Free energy of the three-state Potts antiferromagnet on a two-dimensional net with coordination 4 and 5

The infinite net has sites A, B and C in each cell (x,y). The bonds are A–B, A–B(−1,0), A–C, A–C(0,−1), B–C, B–C(1,0), B–C(0,−1) and their translates, where a bare letter means cell 0. Each site has one of the colours a, b, c, and δᵢⱼ is 1 for equal colours and 0 otherwise. The Boltzmann weight has a factor (3/5)^δᵢⱼ for each bond. Z sums these weights on a box of N sites with free boundaries. Bound p = lim (ln Z)/N, which is −βf per site.

Bounds are rounded outwards (lower ones down, upper ones up). Gaps and percentages come from the printed numbers.

The best product state found is uniform. By Gibbs–Bogoliubov, p is at least any state's entropy plus its mean log weight, here ln 3 + (7/9) ln(3/5), so p ≥ 0.7013.

Order the sites by y, then x, then letter, and write the weight as a product of one factor W per site, which depends on that site and on a few earlier ones, its shield. Summing over the last site turns its W into a number R(shield), and so on backwards, so each site multiplies Z by between min R and max R. Moving a positive factor from some sites in one W to their translates in another leaves p unchanged, and can make R more even. Each site is numbered 0, and its shield 1, 2, … is the first k of its list, but always includes those before the semicolon, with which it interacts.
A: B(−1,0), C(0,−1); C(1,−1), C(−1,0), C(2,−1), C(−2,0), C(3,−1), C(−3,0)
B: A, C(0,−1); C(1,−1), B(−1,0), C(2,−1), C(−1,0), C(3,−1), C(−2,0)
C: B, A, B(−1,0); C(−1,0), C(−2,0), C(1,−1), C(2,−1), C(−3,0)
Shield states are listed up to permuting the colours.

With nothing moved, only the sites that interact with site 0 matter.
A: W = (3/5)^(δ₀₁ + δ₀₂), so R(aa) = 9/25 + 2 = 59/25, R(ab) = 2×3/5 + 1 = 11/5.
B: W = (3/5)^(δ₀₁ + δ₀₂), so R(aa) = 9/25 + 2 = 59/25, R(ab) = 2×3/5 + 1 = 11/5.
C: W = (3/5)^(δ₀₁ + δ₀₂ + δ₀₃), so R(aaa) = 27/125 + 2 = 277/125, R(aab) = R(aba) = R(abb) = 9/25 + 3/5 + 1 = 49/25, R(abc) = 3×3/5 = 9/5.
Hence 11/5 × 11/5 × 9/5 ≤ e^(3p) ≤ 59/25 × 59/25 × 277/125, and 0.721 ≤ p ≤ 0.838.

At k = 2, move factors from 1,2 of B to 0,2 of A; 2,3 of C to 0,1 of A and 1,2 of C to 0,1 of B.
A: W = (3/5)^(δ₀₁ + δ₀₂) · (15/14)^δ₀₂ · (12/11)^δ₀₁, so R(aa) = 162/385 + 2 = 932/385, R(ab) = 36/55 + 9/14 + 1 = 1769/770.
B: W = (3/5)^(δ₀₁ + δ₀₂) · (14/15)^δ₁₂ · (24/23)^δ₀₁, so R(aa) = 0.351 + 2×0.933 = 2.217, R(ab) = 0.626 + 0.600 + 1 = 2.226.
C: W = (3/5)^(δ₀₁ + δ₀₂ + δ₀₃) · (11/12)^δ₂₃ · (23/24)^δ₁₂, so R(aaa) = 0.1898 + 2×0.8785 ≈ 1.947, R(aab) = 0.345 + 0.575 + 0.958 = 1.878, R(aba) = 0.360 + 0.600 + 1 = 1.960, R(abb) = 0.550 + 0.330 + 0.917 = 1.797, R(abc) = 3×0.600 = 1.800.
Hence, rounding outwards, 1769/770 × 2.217 × 1.796 ≤ e^(3p) ≤ 932/385 × 2.227 × 1.960, and 0.737 ≤ p ≤ 0.786.

At k = 3, move factors from 1,2 of A to 0,3 of B; 1,2 of B to 0,2 of A; 2,3 of C to 0,1 of A and 1,2 of C to 0,1 of B.
A: W = (3/5)^(δ₀₁ + δ₀₂) · (18/19)^δ₁₂ · (17/16)^δ₀₂ · (12/11)^δ₀₁, so R(aaa) = R(aab) = 0.3953 + 2×0.9474 ≈ 2.290, R(aba) = R(abb) = R(abc) = 0.6545 + 0.6375 + 1 = 2.292.
B: W = (3/5)^(δ₀₁ + δ₀₂) · (19/18)^δ₀₃ · (16/17)^δ₁₂ · (12/11)^δ₀₁, so R(aaa) = 0.3902 + 2×0.9412 ≈ 2.273, R(aab) = 0.370 + 0.993 + 0.941 = 2.304, R(aba) = 0.691 + 0.600 + 1 = 2.291, R(abb) = 0.655 + 0.633 + 1 = 2.288, R(abc) = 0.6545 + 0.6000 + 1.0556 ≈ 2.310.
C: W = (3/5)^(δ₀₁ + δ₀₂ + δ₀₃) · (11/12)^(δ₁₂ + δ₂₃), so R(aaa) = 0.182 + 2×0.840 = 1.862, R(aab) = R(abb) = 0.330 + 0.550 + 0.917 = 1.797, R(aba) = 0.360 + 0.600 + 1 = 1.960, R(abc) = 3×0.600 = 1.800.
Hence, rounding outwards, 2.290 × 2.272 × 1.796 ≤ e^(3p) ≤ 2.293 × 2.311 × 1.960, and 0.744 ≤ p ≤ 0.781.

At k = 4, move factors from 1,2 of A to 0,3 of B; 1,2 of B to 0,2 of A; 1,4 of B to 0,1 of A; 2,4 of B to 3,0 of B; 2,3 of C to 0,1 of A; 1,2 of C to 0,1 of B and 1,3 of C to 0,4 of B.
A: W = (3/5)^(δ₀₁ + δ₀₂) · (52/55)^δ₁₂ · (35/33)^δ₀₂ · (127/128)^δ₀₁ · (15/14)^δ₀₁, so R(aaaa) = R(aaab) = R(aaba) = R(aabb) = R(aabc) = 0.38376 + 2×0.94545 ≈ 2.2747, and otherwise R = 2.2742.
B: W = (3/5)^(δ₀₁ + δ₀₂) · (55/52)^δ₀₃ · (33/35)^δ₁₂ · (128/127)^δ₁₄ · (85/86)^(δ₀₃ − δ₂₄) · (15/14)^(δ₀₁ + δ₀₄), so R(aaaa) = 2.3383, R(aaab) = 0.38018 + 1.01020 + 0.94286 ≈ 2.3332, R(aaba) = 0.3973 + 1.0051 + 0.9615 = 2.3639, R(aabb) = 2.3626, R(aabc) = 2.3595, R(abaa) = 2.3383, R(abab) = R(abbb) = 2.3421, R(abac) = 2.3435, R(abba) = 2.3342, R(abbc) = 2.3415, R(abca) = 2.3525, R(abcb) = 2.3585, R(abcc) = 2.3629.
C: W = (3/5)^(δ₀₁ + δ₀₂ + δ₀₃) · (14/15)^(δ₁₂ + δ₁₃ + δ₂₃), so R(aaaa) = R(aaab) = 0.17562 + 2×0.81304 = 1.8017, R(abca) = R(abcb) = R(abcc) = 3×0.6000 = 1.8000, and otherwise R = 1.8293.
Hence, rounding outwards, 2.2741 × 2.3332 × 1.8000 ≤ e^(3p) ≤ 2.2747 × 2.3640 × 1.8294, and 0.7522 ≤ p ≤ 0.7621.

Next, arbitrary moved factors are optimized for each side separately, the lower one by a local search. The upper bound is then the Markov entropy decomposition, which replaces the entropy per site by that of a site given its shield. Gaps are relative to Δ = p − 0.7013, the gain over uniformly random states, which is 0.0566 at the midpoint of the best bounds.
k | shield states | p ≥ | p ≤ | gap/Δ | time
2 | 9 | 0.742 | 0.785 | 76% | 0.08 s
3 | 15 | 0.747 | 0.775 | 49% | 0.1 s
4 | 42 | 0.75760 | 0.75848 | 1.6% | 0.1 s
5 | 123 | 0.75778 | 0.75815 | 0.65% | 0.1 s
6 | 366 | 0.757928 | 0.757969 | 0.072% | 0.3 s
7 | 1,095 | 0.757935 | 0.757953 | 0.032% | 1 s
8 | 3,282 | 0.7579421 | 0.7579441 | 0.0035% | 13 s

Adding C(−1,0) for A, B(−1,0) for B and C(−1,0) for C at k = 4 divides the gap by 32, while adding C(1,−1) for A and C(1,−1) for B at k = 3 removes 35% of it. The Bethe approximation, 0.7647, lies 12% of Δ above the best upper bound. At k = 6, the upper bound is 0.838 with nothing moved, no better with one-site factors, 0.75952 with pairs, 0.757974 with triples and 0.757969 with four-site factors, as with all factors.

The local distribution that attains the k = 8 upper bound has, uncertified, ⟨δᵢⱼ⟩ = 0.246, against 0.333 in the product state. With the weight (3/5)^(δᵢⱼ) changed to w^(δᵢⱼ), w = 100/167 gives p ≤ 0.7567997 and w = 1503/2500 gives p ≤ 0.7590898. As p is convex in ln w, with slope (7/3)⟨δᵢⱼ⟩, chords to p ≥ 0.7579421 prove 0.2450 ≤ ⟨δᵢⱼ⟩ ≤ 0.2462, averaged over bonds. For the entropy s = p − (7/3)⟨δᵢⱼ⟩ ln(3/5) that means 1.0499 ≤ s ≤ 1.0514, out of ln 3 = 1.099.